Thermal correlation of the spin-½ Heisenberg antiferromagnet on the chain with third neighbours at T = 6

The infinite chain with third neighbours has a site at each integer. Sites that differ by 1 share a bond of type 1, and those that differ by 3 share a bond of type 2. Each site has Pauli matrices σ = (X, Y, Z), and H is the sum of σᵢ·σⱼ over bonds of type 1 and (1/4) σᵢ·σⱼ over bonds of type 2. Bound ⟨Z₁Z₂⟩, where spin 1 is on the site at 0 and spin 2 is on the site at 1, in any equilibrium state at temperature T = 6 that has all of H's symmetries.

Bounds are rounded outwards (lower ones down, upper ones up), unless marked "about". Gaps come from the printed numbers.

In equilibrium no local operator a can lower the free energy, which gives the energy–entropy balance ⟨a†[H,a]⟩/T ≥ ⟨a†a⟩ ln(⟨a†a⟩/⟨aa†⟩). The right side is convex, and so at least its tangent (1 + t)⟨a†a⟩ − c⟨aa†⟩ whenever c ≥ eᵗ.

Let spins 3, 4, 5, 6, 7 and 8 be those at positions −1, 3, −3, 2, 4 and −2. Then [H, Z₁] = −2iY₁X₂ − 2iY₁X₃ + 2iX₁Y₂ + 2iX₁Y₃ − (1/2)iY₁X₄ − (1/2)iY₁X₅ + (1/2)iX₁Y₄ + (1/2)iX₁Y₅, and so on. Symmetry, with complex conjugation, reduces the averages needed below to m₁ = ⟨Z₁Z₂⟩, m₂ = ⟨Z₁Z₄⟩, m₃ = ⟨Z₂Z₃⟩ and m₄ = ⟨Z₂Z₅⟩. Each inequality is scaled to whole numbers.

For a lower bound:
a = X₂ − X₁ − iY₁Z₂ + iZ₁Y₂ has ⟨a†a⟩ = 4 − 12m₁, ⟨aa†⟩ = 4 + 4m₁ and ⟨a†[H,a]⟩ = 16 − 72m₁ − 12m₂ + 30m₃ + 6m₄, and with t = 3/2, c = 9/2 gives 32 + 108m₁ − 6m₂ + 15m₃ + 3m₄ ≥ 0.
The positive operator (1 − X₂X₃)(1 − Y₂Y₃) gives 1 − 3m₃ ≥ 0.
Added with weights 1, 5, these make 37 + 108m₁ − 6m₂ + 3m₄ ≥ 0. As no m exceeds 1 in size, m₁ ≥ −23/54, about −0.426.

For an upper bound:
a = X₂ − X₁ + iY₁Z₂ − iZ₁Y₂ has ⟨a†a⟩ = 4 + 4m₁, ⟨aa†⟩ = 4 − 12m₁ and ⟨a†[H,a]⟩ = −16 − 40m₁ − 12m₂ − 10m₃ − 2m₄, and with t = 0, c = 1 gives −8 − 68m₁ − 6m₂ − 5m₃ − m₄ ≥ 0.
The positive operator (1 + X₂X₄)(1 + X₁X₄) gives 1 + m₁ + m₂ + m₃ ≥ 0.
Added with weights 1, 5, these make −3 − 63m₁ − m₂ − m₄ ≥ 0. As no m exceeds 1 in size, m₁ ≤ −1/63, about −0.016.

Imposing this for every a on k connected sites, at 12 equally spaced t up to ±1.1, with stationarity and positive density matrices on k + 1 sites, is a semidefinite program. Gaps are relative to the size of a 14-site cluster's uncertified −0.19.
k | shapes of k sites | unknown averages | m₁ ≥ | m₁ ≤ | gap | time
1 | 1 | 2 | −1.000 | 0.254 | 660% | 0.4 s
2 | 2 | 5 | −0.347 | −0.108 | 126% | 0.2 s
3 | 4 | 52 | −0.259 | −0.140 | 63% | 2 s

At k = 3, the range is [−0.623, 0.334] without the balance inequalities, [−0.623, −0.139] with only the negative t, [−0.259, −0.106] with only the positive t, and [−0.267, −0.136] with four t up to ±0.9. Leaving out stationarity changes neither end by as much as 0.001. At other temperatures, with the t spaced to suit, it is [−0.047, −0.040] at T = 24, [−0.105, −0.078] at T = 12, [−0.521, −0.219] at T = 3 and [−0.623, −0.299] at T = 3/2.